13 repelling beads joined by 24 springs

Classical beads a to m move in a plane. Each of the springs ab, ak, al, am, bc, bf, bi, cd, ci, cj, de, dj, dl, ef, ek, em, fg, gh, gl, gm, hi, hj, hk, ij has the energy r²/2, and each of the 78 pairs of beads adds 1/r², r being their distance. Springs can cross. Enclose the lowest energy E₀.

Bounds are rounded outwards (lower ones down, upper ones up), the best c down, and energies in other dimensions up. Unless stated otherwise, gaps come from the printed bounds, and shares of the gap are rounded so that they add up.

For any w > 0, 1/r² ≥ m(w) − wr²/2 with m = √(2w), and equality at w = 2/r⁴. Giving each pair a weight w leaves Σ m(w) plus a quadratic form in the positions, with the matrix Ω = L − L(w), where L is the springs' graph Laplacian and L(w) that of the weights. So Ω ⪰ 0 proves E₀ ≥ Σ m(w).

Equal weights. The degrees are 4, 4, 4, 4, 4, 3, 4, 4, 4, 4, 3, 3, 3, and det(λ − L) = λ(λ⁴ − 16λ³ + 88λ² − 190λ + 130)(λ⁴ − 16λ³ + 91λ² − 217λ + 184)². Its lowest nonzero root, 1.2831, must cover the eigenvalue 13w of L(w), so w = 0.0987 and E₀ ≥ 34.65.

Paths. There are 24, 45, 9 pairs at graph distances D = 1, 2, 3. Try w = c/D⁴. By Cauchy–Schwarz a pair's r² is at most D times the sum of r² along a shortest path, so it loads each spring there by c/D³, shared equally among such paths. The loads, divided by c, are
ab de gh: 1 + 6/8 + 2/27 = 1.8241
bf dl hk: 1 + 5/8 + 1/27 = 1.662
ak al ef ek fg gl: 1 + 4/8 + (1/2)/27 = 1.5185
bc bi cd dj hi hj: 1 + (7/2)/8 + (3/2)/27 = 1.4931
am em gm: 1 + 3/8 + 1/27 = 1.412
ci cj ij: 1 + 1/8 + 1/27 = 1.162
Loads up to 1 keep Ω ⪰ 0, so c ≈ 0.5482. The unrounded c gives m ≈ 1.0471, 0.2618, 0.1163 and E₀ ≥ 37.95. Testing Ω directly allows c = 0.7115, for 43.24.

Free weights. E is convex in the Gram matrix of the beads, so its minimum in 12 dimensions is easy to find, and its unrounded distances give the best w, here rounded down.
pairs | D | r | w | m | r in 2D
ab de gh | 1 | 1.591 | 0.312 | 0.7899 | 1.94–2.53
ak al ef ek fg gl | 1 | 1.425 | 0.484 | 0.9839 | 1.02–2.27
am em gm | 1 | 1.377 | 0.556 | 1.0545 | 1.06–1.78
bc bi cd dj hi hj | 1 | 1.381 | 0.55 | 1.0488 | 1.11–1.91
bf dl hk | 1 | 1.456 | 0.445 | 0.9434 | 1.19–1.77
ci cj ij | 1 | 1.234 | 0.862 | 1.3130 | 0.93–1.69
ac ai ce ej gi gj | 2 | 2.414 | 0.0588 | 0.3429 | 2.43–3.49
ad ah be bg dg eh | 2 | 2.045 | 0.114 | 0.4775 | 1.17–2.85
ae ag eg | 2 | 1.667 | 0.259 | 0.7197 | 0.97–1.23
af el gk | 2 | 1.882 | 0.159 | 0.5639 | 1.80–2.32
bd bh dh | 2 | 1.934 | 0.143 | 0.5348 | 1.18–2.46
bj ch di | 2 | 2.072 | 0.108 | 0.4648 | 1.40–2.35
bk bl df dk fh hl | 2 | 2.111 | 0.1 | 0.4472 | 1.11–3.24
bm dm hm | 2 | 2.461 | 0.0545 | 0.3302 | 2.92–3.32
cf cl fi ik jk jl | 2 | 2.290 | 0.0726 | 0.3811 | 1.98–3.50
fk fl kl | 2 | 2.148 | 0.0938 | 0.4331 | 1.11–3.24
fm km lm | 2 | 1.760 | 0.208 | 0.6450 | 2.13–2.21
aj cg ei | 3 | 2.632 | 0.0417 | 0.2888 | 2.18–3.45
ck fj il | 3 | 2.585 | 0.0447 | 0.2990 | 2.47–3.60
cm im jm | 3 | 3.246 | 0.018 | 0.1897 | 3.92–4.33
Ω has the diagonal 1.1, 1.267, 0.701, 1.267, 1.1, 0.643, 1.1, 1.267, 0.701, 0.701, 0.643, 0.643, 0.491, and exact elimination finds only the positive pivots 1.10, 0.836, 0.493, 0.951, 0.427, 0.122, 0.233, 0.02, 0.01, 0.007, 0.005, 0.005. So E₀ ≥ 47.79. Weights of 14 digits (0.01 s) give 47.83, and with the best of 150 descents in 2D,
47.83 ≤ E₀ ≤ 56.25.

Relative to the upper bound, the gap is 38% with equal weights, 33% with paths, 23% with the best c and 15% with free weights. The relaxed optimum spans 5 dimensions (numerically), with Σx² = 12.2, 3.88, 3.88, 2.45, 2.45 along its principal axes. The trial has Σx² = 21.5, 11.0. Of the gap, from unrounded values, 3.6% is the quadratic form Ω, and the tangents lose 96.4%, led by the rows of ak (12.2%), ae (9.2%) and bk (8.9%). The best energies found in 1D (102.99) and in 3D (50.01) obey the same bound.